Exactly solvable pieces for the spin-1 Heisenberg model on a bond-depleted simple cubic lattice, J = (1/2, 1, 1/4, 1)

Spins 1 sit on an infinite simple cubic lattice with 1/5 of its bonds removed. Its 3D cell has five sites (A, B1, B2, C1, C2), and C2(−1,0,0) is C2 shifted by (−1,0,0) cells. Each cell's twelve bonds form four symmetry classes:
class 1, J₁ = 1/2: B1–C2, B1–C2(−1,0,0), B2–C1, B2–C1(1,0,0) (making chains)
class 2, J₂ = 1: C1–C2, C1–C2(−1,0,0) (making chains)
class 3, J₃ = 1/4: A–B1(0,−1,0), A–B1(1,−1,0), A–B2(0,1,1), A–B2(−1,1,1) (making one-dimensional strands)
class 4, J₄ = 1: A–B1, A–B2(0,0,1) (making three-site paths)
H = Σ J Sᵢ·Sⱼ counts each bond once, with ħ = 1. Bound the ground-state energy per site, e.

Decimal bounds are rounded outwards (lower ones down, upper ones up). Gaps and percentages come from the printed numbers.

Let cₖ be the mean of ⟨S·S⟩ over class k. The classes have 4/5, 2/5, 4/5 and 2/5 bonds per site, so e = (2/5)c₁ + (2/5)c₂ + (1/5)c₃ + (2/5)c₄. An operator inequality on a small piece, averaged over its symmetry copies, constrains c₁, c₂, c₃ and c₄ in any state. Minimizing e under such constraints gives a lower bound. A piece's sites are numbered as listed, and a sum of spins shares its letter with its quantum number.

Single bonds allow −2 ≤ c₁, c₂, c₃, c₄ ≤ 1, so e ≥ −14/5, with the optimum c = (−2, −2, −2, −2).

Stars.
(a) On the three-arm star {A, B1, B1(0,−1,0), B2(0,0,1)}, K = S₂+S₃+S₄ and T = S₁+K give S₁·K = (1/2)T(T+1) − (1/2)K(K+1) − 1, with minimum −4 at (K, T) = (3, 2) (next −3 at (2, 1), then −2 at (1, 0)). Its bonds 1–3 (class 3) and 1–2, 1–4 (class 4) give c₃ + 2c₄ ≥ −4, which the last optimum's −6 violates.
(b) On the four-arm star {C1, B2, C2, B2(−1,0,0), C2(−1,0,0)}, K = S₂+S₃+S₄+S₅ and T = S₁+K give S₁·K = (1/2)T(T+1) − (1/2)K(K+1) − 1, with minimum −5 at (K, T) = (4, 3) (next −4 at (3, 2), then −3 at (2, 1)). Its bonds 1–2, 1–4 (class 1) and 1–3, 1–5 (class 2) give 2c₁ + 2c₂ ≥ −5, which the last optimum's −8 violates.
By (a) and (b), e = (1/5)(c₃ + 2c₄) + (1/5)(2c₁ + 2c₂) ≥ −4/5 − 1 = −9/5, now at c = (−1, −3/2, −1, −3/2).

Complete multipartite pieces.
(c) On the square {A, A(0,1,0), B1, B2(0,1,1)} (opposite corners first), K = S₁+S₂, L = S₃+S₄ and T = K+L give K·L = (1/2)T(T+1) − (1/2)L(L+1) − (1/2)K(K+1), with minimum −6 at (K, L, T) = (2, 2, 0) (next −5 at (2, 2, 1)). Its bonds 1–4, 2–3 (class 3) and 1–3, 2–4 (class 4) give 2c₃ + 2c₄ ≥ −6, which the last optimum's −5 satisfies.
They gain nothing, as c = (−1, −3/2, −1, −3/2) still satisfies all 4 inequalities kept for these pieces. The others aren't listed here.

Trial states give upper bounds.
Put B1 and C1 down and A, B2 and C2 up, reversing with each step along the third axis. Then 4 of 4, 2 of 2, 4 of 4 and 2 of 2 bonds are antiparallel, so c = (−1, −1, −1, −1) and e ≤ −7/5 = −1.4.
On each antiparallel bond of class 1, 2 or 4, with i up and j down, now apply exp(−2iθ SˣᵢSʸⱼ), and write s = sin θ, u = cos θ. These gates commute, and a partner of spin S shortens a site's mean spin by u^(2S). Summing 2S over a site's partners gives m = 4 (A), 6 (B1, B2) and 8 (C1, C2). With g = uᵐ⁻¹, a gated bond's ⟨S·S⟩ is multiplied by gᵢgⱼ + s(gᵢ + gⱼ), and any other's by u^(2S) for each partner that its ends don't share:
  c₁ = −u¹² − su⁵ − su⁷
  c₂ = −u¹⁴ − 2su⁷
  c₃ = −u¹⁰
  c₄ = −u⁸ − su³ − su⁵
At s = 0.14, c ≈ (−1.1519, −1.1319, −0.9058, −1.1930) and e ≤ −1.5718.

Each row keeps the pieces above it, except in the last column. Gaps run from the exact fractions above to the −1.5718 of the gated state, relative to its magnitude.
pieces added | inequalities kept for these pieces (the strongest for each left side) | e ≥ | gap | e ≥ from these and single bonds
single bonds | 8 | −2.8000 | 78% | −2.8000
stars | 20 | −1.8000 | 15% | −1.8000
complete multipartite pieces | 4 | −1.8000 | 15% | −2.2000
The last column also rests on:
  2c₁ + 2c₂ ≥ −6, from equal weights on the square {B1, C1, C2, C2(−1,0,0)} (opposite corners first)
  for complete multipartite pieces, e = (1/5)c₄ + (1/10)(2c₃ + 2c₄) + (1/5)(2c₁ + 2c₂) ≥ −2/5 − 3/5 − 6/5 = −11/5
Of the inequalities kept in all rows together, 20 aren't printed above, as no bound in the table needs them.

So −1.8000 ≤ e ≤ −1.5718. The gated state leaves slack 0.7082 in (a) and 0.4324 in (b). Multiplied by 1/5 and 1/5, that is 62% and 38% of the gap of 0.2282. With e ≤ −1.5718, single bonds and the lettered inequalities force c₁ ≤ 0.071; c₂ ≤ 0.071; c₄ ≤ −0.429.

Varying J₄ alone also uses:
  2c₄ ≥ −3, from equal weights on the two-arm star {A, B1, B2(0,0,1)}
  4c₃ ≥ −5, from equal weights on the four-arm star {A, B1(0,−1,0), B1(1,−1,0), B2(0,1,1), B2(−1,1,1)}
  4c₃ + 2c₄ ≥ −7, from equal weights on the six-arm star {A, B1, B1(0,−1,0), B2(0,0,1), B1(1,−1,0), B2(0,1,1), B2(−1,1,1)}
The bound is then a broken line:
J₄ | optimal c | e ≥
0 to 1/4 | (−5/4, −5/4, −5/4, −1) | −5/4 − (2/5)J₄
1/4 to 2 | (−1, −3/2, −1, −3/2) | −6/5 − (3/5)J₄